Second-order perturbation theory made rigorous: a lower bound on the ⁴S° energy of Fe¹⁹⁺

In Fe¹⁹⁺, N = 7 electrons move around a fixed nucleus of charge Z = 26. In atomic units their nonrelativistic Hamiltonian is H = Σ h_i + Σ 1/r_ij, with h = −½∇² − Z/r and the second sum over the 21 pairs. We bound E, the lowest energy with total spin S = 3/2, orbital angular momentum L = 0 and odd parity, in the continuum and not just in a basis set. H conserves those and the z components of S and L, so we fix them all. States and levels of H always mean those of this sector. Working is shown rounded, but the final bounds have been verified in interval arithmetic from the exact integrals. Bounds on E are rounded outwards, and the windows between them come from the printed numbers. Some other working uses unrounded values, so its last digits may not match, and a number printed as zero may only be small.

Shells and pairs
The levels of h are −Z²/2n², which is −338 for the K shell (1s) and −84.5 for the L shell (2s and 2p). Call everything orthogonal to them external, or X. There h ≥ −Z²/18 = −37.6. The lowest occupation of the shells is K²L⁵, with a one-electron energy of −(13/8)Z² = −1098.5. Its only ⁴S° term comes from the configuration 1s² 2s² 2p³. Call it Φ. Here are the hydrogenic pair states ψ, with the mean number of pairs that Φ has in each. The last column is the squared norm of the part of ψ/r₁₂ in which both electrons are external.
pair | number | ⟨r₁₂⟩ | ⟨1/r₁₂⟩ | both external
1s² ¹S | 1 | 0.08413 | 16.25 | 130
1s2s ¹S | 1 | 0.2373 | 6.027 | 24.6
1s2s ³S | 3 | 0.2408 | 4.886 | 0.668
1s2p ¹P° | 3/2 | 0.1965 | 6.757 | 12.8
1s2p ³P° | 9/2 | 0.2070 | 5.869 | 2.96
2s² ¹S | 1 | 0.3256 | 3.910 | 5.71
2s2p ¹P° | 3/2 | 0.2587 | 4.977 | 8.67
2s2p ³P° | 9/2 | 0.3425 | 3.453 | 1.08
2p² ¹S | 0 | 0.2628 | 5.637 | –
2p² ³P | 3 | 0.2776 | 4.266 | 2.44
2p² ¹D | 0 | 0.2717 | 4.814 | –
The pairs 2s² ¹S and 2p² ¹S have the same symmetry. The element between them is 0.07260 for r₁₂.

The upper bound
Summed over the pairs, the repulsion is 16.25 + 6.027 + 3·4.886 + (3/2)·6.757 + (9/2)·5.869 + 3.910 + (3/2)·4.977 + (9/2)·3.453 + 3·4.266 = 113.2, so the hydrogenic state has the energy −985.3. With Z − q in place of Z in its orbitals, it has −(13/8)(Z² − q²) + 4.354(Z − q). That is least at q = 1.34, and gives E ≤ −988.2. Hydrogenic orbitals with the separate charges 25.6 for 1s, 24.2 for 2s and 23.1 for 2p, made orthogonal in order of n, give E ≤ −989.9.

Floors under the other states
Bazley's inequality says that 1/r₁₂ ≥ Π(Π r₁₂ Π)⁻¹Π for any projector Π on pair states. For each pair we may choose Π according to where the other electrons are, since that commutes with everything that acts on the pair. Take Π to project on the KK, KL or LL pair states, whichever makes the number of K electrons 2. The resulting Hamiltonian conserves the occupation of the shells. With two K electrons, each pair within the K and L shells keeps a repulsion of 1/⟨r₁₂⟩. The exception is 2s² ¹S with 2p² ¹S, whose 2 × 2 matrix has to be inverted. That gives them 3.273 and 4.055, with −0.9044 between them. All other pairs keep nothing.

In K²L⁴X, the K and L electrons must have spin 1 or 2. Of such terms, 1s² 2s² 2p² with 1s² 2p⁴ ³P keeps the least repulsion, 11.89 + 4.214 + 3·4.152 + 5.090 + 3·4.831 + 3.273 + 3.865 + 3·2.919 + 3.602 = 67.6 in 1s² 2s² 2p², likewise 72.9 in 1s² 2p⁴, and −0.5 between them. The lower eigenvalue of that matrix is 67.6. In the same way, each other occupation that occurs in the sector has a floor under its energy.
occupation | one-electron energy ≥ | lowest term | repulsion kept | floor
K²L⁴X | −1051.6 | 1s² 2s² 2p² with 1s² 2p⁴ ³P | 67.6 | −984.0
K²L³X² | −1004.6 | 1s² 2s² 2p with 1s² 2p³ ²P° | 47.8 | −956.8
KL⁵X | −798.1 | – | 0 | −798.1
KL⁴X² | −751.1 | – | 0 | −751.1
L⁶X | −544.6 | – | 0 | −544.6
L⁵X² | −497.6 | – | 0 | −497.6
Of the remaining occupations that symmetry doesn't rule out, K²L²X³ has the lowest floor, −926.0.
Φ itself keeps a repulsion of 90.9, for an energy of −1007.6. So far, then, E ≥ −1007.6.

Treating Φ exactly
We needn't give up any repulsion in Φ. Let μ = ⟨Φ|H|Φ⟩ = −985.3, and let R = (H − μ)Φ be the residual. Divide the states orthogonal to Φ into parts, such that H is at least the operator that equals μ + g_c on part c, and let w_c be the squared norm of R in that part. For a state aΦ + Σ χ_c, completing the square in each χ_c gives
⟨H − μ + x⟩ ≥ x|a|² + Σ [2 Re(a⟨χ_c|R⟩) + (x + g_c)|χ_c|²] ≥ [x − Σ w_c/(x + g_c)]|a|².
So E ≥ μ − x whenever every x + g_c is positive and x ≥ Σ w_c/(x + g_c). This is the Feshbach–Schur, or Löwdin, bound. Each gap g_c is a floor less μ.

Since Φ is an eigenstate of Σ h_i, R is just the part of (Σ 1/r_ij)Φ that is orthogonal to Φ. Its weight in KL⁴X² is 24.6 + 3·0.668 + (3/2)·12.8 + (9/2)·2.96 = 59.1. Its weight in K²L⁴X can be estimated from the spherical mean Y(r) of the potential that an outer electron feels from the others. The external part of Y times its orbital has a squared norm of ⟨Y²⟩ less the part within K and L, which is 880.1 − 785.2 = 94.9 for 2s and 1018 − 930.3 = 88.2 for 2p. That adds up to 454 over the outer electrons, and with exchange and the other moves it is 375. Its whole squared norm is the variance σ² = 658, and the lowest gap is g = 1.3. Temple's inequality would give x = σ²/g = 491. Our inequality with a single part needs x(x + 1.3) = 658, or x = 25.0. But not all of R lies at the lowest floor. With one part for each occupation, x = 19.5:
part | weight w | gap g | w/(x + g)
K²L⁴X | 375 | 1.3 | 18.0
K²L³X² | 30.9 | 28.5 | 0.6
KL⁵X | 61.7 | 187.3 | 0.3
KL⁴X² | 59.1 | 234.2 | 0.2
L⁶X | 2.58 | 440.8 | 0.0
L⁵X² | 130 | 487.7 | 0.3

Step 1
We can divide a part further by the hydrogenic shell n of its external electrons, counting the continuum as n = ∞. Beyond shell n, each has h ≥ −Z²/2(n + 1)². At each step we try separating the next shell wherever we can, as far as n = 4 for one external electron and n = 3 for two.

Fixing the angular momentum l of a lone external electron fixes the parity of the others and limits their L, which can rule out their lowest term. In each part of K²L⁴X that isn't yet divided by l, we try separating the l with the most weight among those that would raise the floor.

The Hamiltonian H′ behind the floors discards D = H − H′ ≥ 0, whose mean in Φ is Δ = 113.2 − 90.9 = 22.2. With P = |Φ⟩⟨Φ|, our bound amounts to dropping (1 − P)D(1 − P). If we drop (1 − τP)D(1 − τP) instead, R is multiplied by τ, and Φ loses (1 − τ)²Δ. Writing s = Σ w_c/(x + g_c), the condition becomes x ≥ (1 − τ)²Δ + τ²s, which at the best τ is x ≥ sΔ/(s + Δ).

Of the seven divisions that we try, we list the best two.
try | x falls by
separate n = 3 in K²L⁴X | 3.4
separate l = 0 in K²L⁴X | 0.3
use the discarded repulsion | 6.9
So we use the discarded repulsion. Then x = 12.5, with s = 28.6.

Step 2
Of the seven divisions that we try, we list the best three.
try | x falls by
separate n = 3 in K²L⁴X | 1.8
separate l = 0 in K²L⁴X | 0.1
separate n = 3 in K²L³X² | 0.0
So we separate n = 3 in K²L⁴X. Then x = 10.7, with:
part | weight w | gap g | w/(x + g)
K²L⁴X with n = 3 for X | 125 | 1.3 | 10.4
K²L⁴X with n ≥ 4 for X | 249 | 17.8 | 8.7

Step 3
The floors don't need any repulsion in Φ. So where Π would put a pair's electron back in the L shell to make K²L⁵, we can instead project on pairs with that electron in shell n = 3. The largest eigenvalue of r₁₂ is under 13.62/Z with a K partner and 16.81/Z with an L partner, so that shell's floor in K²L⁴X rises by 26(2/13.62 + 4/16.81) = 10.0. But Φ then keeps only its KK repulsion, so Δ grows to 101.3.

Of the eight divisions that we try, we list the best three.
try | x falls by
separate l = 0 in K²L⁴X with n = 3 for X | 0.1
separate n = 4 in K²L⁴X | 0.3
separate n = 3 in K²L³X² | 0.1
let the n = 3 electron of K²L⁴X feel the repulsion | −2.2
So we separate n = 4 in K²L⁴X. Then x = 10.4, with:
part | weight w | gap g | w/(x + g)
K²L⁴X with n = 4 for X | 35.3 | 17.8 | 1.3
K²L⁴X with n ≥ 5 for X | 214 | 25.4 | 6.0

Step 4
Of the eight divisions that we try, we list the best three.
try | x falls by
separate l = 0 in K²L⁴X with n = 3 for X | 0.1
separate l = 0 in K²L⁴X with n ≥ 5 for X | 0.0
separate n = 3 in K²L³X² | 0.1
let the n = 3 electron of K²L⁴X feel the repulsion | −1.7
We keep a try only if it lowers x by at least 0.2, before rounding. Here none does, so we stop.

The proof
Take x = 10.5. The lowest gap of any state is 1.3, so every x + g_c is positive, and Σ w_c/(x + g_c) = 125.38/11.840 + 35.277/28.271 + 213.89/35.876 + 30.879/39.012 + 61.699/197.75 + 59.065/244.70 + 2.5796/451.25 + 129.51/498.20 = 19.41. With Δ = 22.25, that makes sΔ/(s + Δ) = 10.37 ≤ x. So E ≥ μ − 10.5, with μ ≥ −985.4.

Result
−995.9 ≤ E ≤ −989.9. The window of 6.0 is 5.3% of the hydrogenic state's repulsion, where Bazley's inequality alone left 17.7.